Forces and potentials from energy bounds for ¹Σ⁺ and ³Σ⁺ in two electrons on three charges 1/2 (line with spacings R and 5R/4, R = 2.5 bohr)

Two electrons move in the continuum around fixed point charges: X(1), X(2) and X(3) lie on a line in that order, with spacings R and 5R/4, where R = 2.5. In atomic units Ĥ = h₁ + h₂ + 1/r₁₂, with h = −∇²/2 − (1/2)/r_X(1) − (1/2)/r_X(2) − (1/2)/r_X(3). Energies omit the Coulomb energy among the centres, (1/4)/2.5 + (1/4)/3.125 + (1/4)/5.625 ≈ 0.224. The point group is C∞v, of whose rotations about the z axis only multiples of 45° are used to sort the states. In each of the sectors ¹Σ⁺ (totally symmetric) and ³Σ⁺, the levels are E₀ ≤ E₁ ≤ …, with each multiplet counted once. What does an enclosure of E₀ prove about the exact state?

Bounds are rounded outwards (lower ones and ρ down, upper ones up), and the factor 2λ + 2c − s is rounded up. Relative widths come from the printed numbers.

Certified lower bounds on the levels of h include −0.4694 (1σ), −0.3230 (2σ), −0.1914 (3σ) and −0.1501 (4σ). Their sums bound the levels of Ĥ, as the repulsion is positive. Bazley's projection, 1/r₁₂ ≥ (Q r₁₂ Q)⁻¹ with Q spanned by the pairs of 43 orbitals, restores part of it:

sector | some low configurations without repulsion | Bazley's E₀ ≥ | Bazley's E₁ ≥
¹Σ⁺ | (1σ)² −0.9388, 1σ 2σ −0.7924, 1σ 3σ −0.6608 | −0.6353 | −0.5234
³Σ⁺ | 1σ 2σ −0.7924, 1σ 3σ −0.6608, 1σ 4σ −0.6195 | −0.5874 | −0.5234

A normalized ψ of K correlated Gaussians has λ = ⟨Ĥ⟩ and r = (Ĥ − λ)ψ. Even with half its kinetic energy, h is certified to stay above −0.64. So with T the electrons' kinetic energy and any s > 0, Ĥ + c ≥ (T + s)/2 for c = 1.28 + s/2. Given ρ ≤ E₁ and μ ≥ ⟨r|(Ĥ + c)⁻¹|r⟩, the weighted Temple inequality bounds λ − E₀ by ε = μ(ρ + c)/(ρ − λ). Where Bazley's bound on E₀ is closer, ε is the distance to that. The part χ of ψ orthogonal to the exact state lies above ρ and has ⟨χ|Ĥ − E₀|χ⟩ ≤ ε, so ‖χ‖² ≤ b = ε/(ρ − λ) and ⟨χ|T|χ⟩ ≤ τ = 2ε + (2λ + 2c − s)b. By hydrogen's inequality ⟨χ|1/r|χ⟩ ≤ ‖χ‖‖∇χ‖, its 1/r₁₂ is at most √(bτ), and its Σ1/r over both electrons twice that. For an operator A ≥ 0, √⟨A⟩ obeys the triangle inequality, so the exact mean lies between the two values (√⟨ψ|A|ψ⟩ ± √⟨χ|A|χ⟩)², once the larger is divided by 1 − b. Each step is rounded outwards, with μ covering the rounding of λ, and each ± has one more unit in its last digit for the rounding of the root before it.

¹Σ⁺ has ρ = −0.524, s = 0.2 and c = 1.38. Some smaller bases give:

K | λ | μ | ε | b | τ | √(T in ψ) ± √τ | exact T
32 | −0.63150 | 0.000692 | 0.00380 | 0.0354 | 0.0537 | 0.558 ± 0.233 | [0.10, 0.65]
64 | −0.631747 | 9.86×10⁻⁵ | 0.000784 | 0.00728 | 0.0111 | 0.558 ± 0.107 | [0.20, 0.45]
128 | −0.6317783 | 9.52×10⁻⁶ | 0.0000757 | 0.000703 | 0.00107 | 0.5583 ± 0.0329 | [0.276, 0.350]

At K = 256 (39 s), λ = −0.63178121 and μ = 9.04×10⁻⁷. Rounding up, ε = 0.00000718, b = 0.00000718/0.10778121 = 6.67×10⁻⁵, τ = 2·0.00000718 + 1.30·6.67×10⁻⁵ = 0.000102 and √(bτ) = 8.25×10⁻⁵.

A | mean in ψ | its root ± √(bound in χ) | exact mean | relative width
T | 0.31166 | 0.5583 ± 0.0102 | [0.300, 0.324] | 7.7%
1/r₁₂ | 0.237151 | 0.48698 ± 0.00910 | [0.228, 0.247] | 8.0%
Σ1/r_X(1) | 0.76506 | 0.8747 ± 0.0130 | [0.742, 0.789] | 6.1%
Σ1/r_X(2) | 0.89746 | 0.9473 ± 0.0130 | [0.872, 0.923] | 5.7%
Σ1/r_X(3) | 0.69866 | 0.8359 ± 0.0130 | [0.677, 0.721] | 6.3%

³Σ⁺ has ρ = −0.524, s = 0.2 and c = 1.38. Some smaller bases give:

K | λ | μ | ε | b | τ | √(T in ψ) ± √τ | exact T
32 | −0.58583 | 0.000640 | 0.00157 | 0.0254 | 0.0385 | 0.614 ± 0.198 | [0.17, 0.68]
64 | −0.58605 | 8.99×10⁻⁵ | 0.00125 | 0.0202 | 0.0306 | 0.614 ± 0.176 | [0.19, 0.64]
128 | −0.586089 | 8.11×10⁻⁶ | 0.000112 | 0.00181 | 0.00274 | 0.6144 ± 0.0525 | [0.31, 0.45]

At K = 256 (41 s), λ = −0.5860918 and μ = 8.57×10⁻⁷. Rounding up, ε = 0.0000119, b = 0.0000119/0.0620918 = 0.000192, τ = 2·0.0000119 + 1.39·0.000192 = 0.000291 and √(bτ) = 0.000237.

A | mean in ψ | its root ± √(bound in χ) | exact mean | relative width
T | 0.37748 | 0.6144 ± 0.0172 | [0.356, 0.399] | 11%
1/r₁₂ | 0.18520 | 0.4303 ± 0.0155 | [0.172, 0.199] | 15%
Σ1/r_X(1) | 0.76890 | 0.8769 ± 0.0219 | [0.731, 0.808] | 10%
Σ1/r_X(2) | 0.78506 | 0.8860 ± 0.0219 | [0.746, 0.825] | 10%
Σ1/r_X(3) | 0.74358 | 0.8623 ± 0.0219 | [0.706, 0.782] | 10%

The total energy E is E₀ ∈ [λ − ε, λ] plus the centres' own [0.2244, 0.2245]. The virial theorem gives the force on a uniform stretch, −R dE/dR = E + ⟨T⟩:

state | E | E + ⟨T⟩ | dE/dR | the frame tends to
¹Σ⁺ | [−0.4074, −0.4072] | [−0.1074, −0.0832] | [0.0332, 0.0430] | shrink
³Σ⁺ | [−0.3618, −0.3615] | [−0.0058, 0.0375] | [−0.015, 0.003] | undecided

The exact means are ordered (with overlapping ones in braces) as follows.
T: ¹Σ⁺ < ³Σ⁺
1/r₁₂: ³Σ⁺ < ¹Σ⁺
Σ1/r_X(1): {³Σ⁺, ¹Σ⁺}
Σ1/r_X(2): ³Σ⁺ < ¹Σ⁺
Σ1/r_X(3): {¹Σ⁺, ³Σ⁺}